Casimir bounds for spins 1 on a tetrahedron with a site inserted in each edge

All 10 sites have spin s = 1. H = Σ J Sᵢ·Sⱼ over 12 bonds:
J = 1 on 1–5, 1–6, 1–7, 2–5, 2–8, 2–9, 3–6, 3–8, 3–10, 4–7, 4–9, 4–10
Bound E₀, the lowest of its 59,049 energies, by splitting H into solvable pieces.

Bounds are rounded outwards (lower ones down, upper ones up). Gaps, the slack and its shares come from the printed numbers.

If H is a sum of pieces, E₀ is at least the sum of their lowest eigenvalues. S(A) sums the spins on the sites A, so S(A)² = Σ s(s+1) + 2Σ Sᵢ·Sⱼ. Two such spins of sizes a and b, coupled to c (written a ⊗ b → c), have S(A)·S(B) = [c(c+1) − a(a+1) − b(b+1)]/2. Images are under the 24 symmetries generated by (3 4)(6 7)(8 9), (2 3)(5 6)(9 10) and (1 2)(6 8)(7 9).

Minimizing each bond, E₀ ≥ −12×1×(1 + 1) = −24. That would need S₁·S(5,6,7) = −3×2 = −6, below its minimum −4.

A star is a site with some of its neighbours. A linear program shares the couplings among stars:
  S₁·S(5,6,7) ≥ −1×(3 + 1) = −4; likewise S₂·S(5,8,9), S₃·S(6,8,10) and S₄·S(7,9,10)
So E₀ ≥ −4×4 = −16.

Any state's mean energy bounds E₀ from above. A collinear state with 5…10 down satisfies every bond and gives −12×1 = −12. In a coupled state Sᵢ acts as gᵢS(A) (projection theorem), with g = 1 at first. Joining A to B adds the energy K times the product S(A)·S(B), where K = Σ J gᵢgⱼ over the bonds between them:
  Align S(1,3) to 2: g = 1/2.
  Align S(5,8) to 2: g = 1/2.
  Align S(7,9,10) to 3: g = 1/3.
  S₄ with S(7,9,10), 1 ⊗ 3 → 2: product (6 − 2 − 12)/2 = −4, K = 3×1×(1/3) = 1, energy −4; g scales by (2 − 4)/6 = −1/3 and 4/3.
  S(4,7,9,10) with S(5,8), 2 ⊗ 2 → 4: product (20 − 6 − 6)/2 = 4, K = 0, energy 0; g scales by 1/2 and 1/2.
  S₂ with S(4,5,7,8,9,10), 1 ⊗ 4 → 3: product (12 − 2 − 20)/2 = −5, K = 2×1×(1/4) + 1×(2/9) = 13/18, energy −65/18; g scales by (2 − 5)/12 = −1/4 and 5/4.
  S(2,4,5,7,8,9,10) with S₆, 3 ⊗ 1 → 4: product (20 − 12 − 2)/2 = 3, K = 0, energy 0; g scales by (12 + 3)/20 = 3/4 and 1/4.
  S(1,3) with S(2,4…10), 2 ⊗ 4 → 2: product (6 − 6 − 20)/2 = −10, K = 2×1×(15/64)×(1/2) + 2×1×(1/4)×(1/2) + 2×1×(5/24)×(1/2) = 133/192, energy −665/96.
So E₀ ≤ −4 − 65/18 − 665/96 = −4187/288, with S = 2.

method | certified E₀ | relative gap to −15.413
12 bonds | ≥ −24.000 | 56%
+ 22 stars | ≥ −16.000 | 3.8%
+ mixtures of S(A)², S(B)², S(A)·S(B) (<0.1 s) | ≥ −16.000 | 3.8%
SDP, ⟨O†O⟩ ≥ 0 for O linear in the spins (5 moments, <0.1 s) | ≥ −24.001 | 56%
SDP, O quadratic (69 moments, <0.1 s) | ≥ −15.517 | 0.67%
collinear | ≤ −12.000 | 22%
coupled | ≤ −14.538 | 5.7%
matrix-product state (70 multiplets kept, S = 2, 1 s) | ≤ −15.413 | 0

Uncertified ⟨Sᵢ·Sⱼ⟩, averaged over images, in the matrix-product state (coupled state in brackets): −1.284 (−1.212) on 1–5. The last split's slack, −15.413 + 16 = 0.587, divides among its pieces by how far their means in that state (from unrounded correlations) exceed their minima:
piece | mean | minimum | share with images
S₁·S(5,6,7) | −3.853 | −4 | 100%